Enclosing the natural occupation numbers of NCl₂⁺

NCl₂⁺ lies in the yz plane, with z pointing from N along the bisector of its two equal bonds. It has N–Cl = 1.63 Å and ∠ClNCl = 118°. Ĥ is the Coulomb Hamiltonian of 16 electrons (24 more are frozen) in 11 orbitals: 5b₂² 7a₁² 6b₂² 8a₁² 2b₁² 7b₂² 2a₂² 9a₁² of Hartree–Fock (RHF) in cc-pVDZ, and the 3 virtual combinations closest to the STO-3G space. Its rounded integrals define a finite-basis problem, not the continuum one. Energies are in mEh, with totals counted from E(RHF) = −972.953 Eh. The Fock levels are 5b₂ −1448 (83% on Cl), 7a₁ −1205 (69% on Cl), 6b₂ −966 (65% on Cl), 8a₁ −935 (53% on N), 2b₁ −872 (69% on Cl), 7b₂ −758 (100% on Cl), 2a₂ −749 (100% on Cl), 9a₁ −732 (72% on Cl), 3b₁ −271 (69% on N), 10a₁ −76 (62% on Cl) and 8b₂ 43 (53% on Cl). Percentages are uncertified weights of orbitals on sets of like atoms and, below, of vectors in excitations i → a of the RHF determinant (only the largest are listed).

ψ is the lowest of 2351 ¹A₁ states (in C₂v), and n₁ ≥ … ≥ n₁₁ are the eigenvalues of its spin-summed one-electron density matrix. Given sharp floors L under its energy and β under the next level, bound them from the energies E and occupations of trial states φ: Ritz vectors in the Hartree–Fock determinant's Krylov spaces. Bounds are rounded outwards. Widths are taken from the printed bounds; other table entries, intermediate steps and diagnostics use unrounded values.

As an exception, sums of occupations come from their rounded bounds. The margin (±) from Weyl's inequality is rounded up.

The second ¹A₁ level (72% 9a₁² → 3b₁²), rounded down, is β = 107. A verified Cholesky factorization of Ĥ − β plus a rank-one term proves that only ψ lies below it (this step needs the whole matrix, and is not timed below). A converged Temple bound gives L ≈ −114.3863. By Eckart, the angle between φ and ψ has sin²θ ≤ (E − L)/(β − L). Half of any orbital's occupation is a probability, sin²α, and no measurement separates two states by more than their angle, so α moves by at most θ. By min–max this holds for each n_k.

Krylov 4 lies 6.8445 above L, so θ ≤ arcsin √(6.8445/221.386) ≈ 0.1768. Its n₉ = 0.0807 has α = 0.2023, so ψ's lies between 2 sin²(0.2023 − θ) and 2 sin²(0.2023 + θ), in [0.001, 0.274]. Its n₈ = 1.9491 has α = 1.4105, so ψ's lies between 2 sin²(1.4105 − θ) and 2, in [1.781, 2]. Weyl's inequality with the trace distance gives only n₉ = 0.0807 ± 0.352, which does not even prove it positive. The last column divides by the uncertified true n₉ = 0.113.
φ | dimension | ms to find φ | E − L | θ ≤ | true θ (uncertified) | n₈ of φ | of ψ | n₉ of φ | of ψ | width/n₉
RHF | 1 | <0.1 | 114 | 0.803 | 0.36 | 2 | [0.966, 2] | 0 | [0, 1.034] | 9.2
Krylov 2 | 2 | 6 | 26.1 | 0.351 | 0.23 | 1.9648 | [1.568, 2] | 0.0370 | [0, 0.438] | 3.9
Krylov 4 | 4 | 10 | 6.84 | 0.177 | 0.14 | 1.9491 | [1.781, 2] | 0.0807 | [0.001, 0.274] | 2.4
Krylov 6 | 6 | 14 | 2.37 | 0.104 | 0.079 | 1.9445 | [1.856, 1.992] | 0.1044 | [0.031, 0.216] | 1.6
Krylov 8 | 8 | 18 | 0.551 | 0.0500 | 0.032 | 1.9427 | [1.904, 1.972] | 0.1130 | [0.071, 0.164] | 0.82
Krylov 12 | 12 | 26 | 0.0196 | 0.00942 | 0.0062 | 1.9429 | [1.936, 1.949] | 0.1129 | [0.104, 0.122] | 0.16
Krylov 16 | 16 | 34 | 0.000957 | 0.00208 | 0.0014 | 1.9435 | [1.9420, 1.9449] | 0.1127 | [0.1108, 0.1147] | 0.035

With Krylov 16's θ ≤ 0.00208:
occupation | φ's natural orbital | in φ | α | in ψ
n₁ | 90% 5b₂ | 1.9985 | 1.5439 | [1.99831, 1.99877]
n₂ | 48% 8a₁ | 1.9976 | 1.5363 | [1.99732, 1.99791]
n₃ | 92% 7b₂ | 1.9968 | 1.5311 | [1.99650, 1.99717]
n₄ | 86% 7a₁ | 1.9886 | 1.4953 | [1.9879, 1.9893]
n₅ | 100% 2a₂ | 1.9598 | 1.4286 | [1.9586, 1.9610]
n₆ | 84% 6b₂ | 1.9534 | 1.4175 | [1.9521, 1.9547]
n₇ | 54% 9a₁ | 1.9496 | 1.4113 | [1.9482, 1.9509]
n₈ | 99% 2b₁ | 1.9435 | 1.4019 | [1.9420, 1.9449]
n₉ | 99% 3b₁ | 0.1127 | 0.2397 | [0.1108, 0.1147]
n₁₀ | 99% 10a₁ | 0.0508 | 0.1600 | [0.0494, 0.0521]
n₁₁ | 100% 8b₂ | 0.0486 | 0.1566 | [0.0473, 0.0500]

The weak occupations, from n₉ on, add up to [0.2075, 0.2168], while 16 less the others gives [0.205, 0.220]. Between 0.02 and 1.98, a common rule for choosing active orbitals, lie n₅ to n₁₁, and provably no others. Lowering L by 0.1 would widen n₉ to [0.093, 0.134], by 1 to [0.058, 0.183] and by 10 to [0.001, 0.378].

Varying ∠ClNCl, with new orbitals, Krylov 16 gives:
∠ClNCl | E − L | β − L | θ ≤ | n₈ of φ | of ψ | n₉ of φ | of ψ
90° | 0.000571 | 256 | 0.00150 | 1.9443 (2b₁) | [1.9432, 1.9453] | 0.1077 (3b₁) | [0.1063, 0.1091]
118° | 0.000957 | 221 | 0.00208 | 1.9435 (2b₁) | [1.9420, 1.9449] | 0.1127 (3b₁) | [0.1108, 0.1147]
140° | 0.00810 | 158 | 0.00717 | 1.9427 (9a₁) | [1.9378, 1.9474] | 0.1204 (3b₁) | [0.113, 0.128]
160° | 0.0558 | 93 | 0.0245 | 1.9241 (9a₁) | [1.904, 1.942] | 0.1378 (3b₁) | [0.114, 0.164]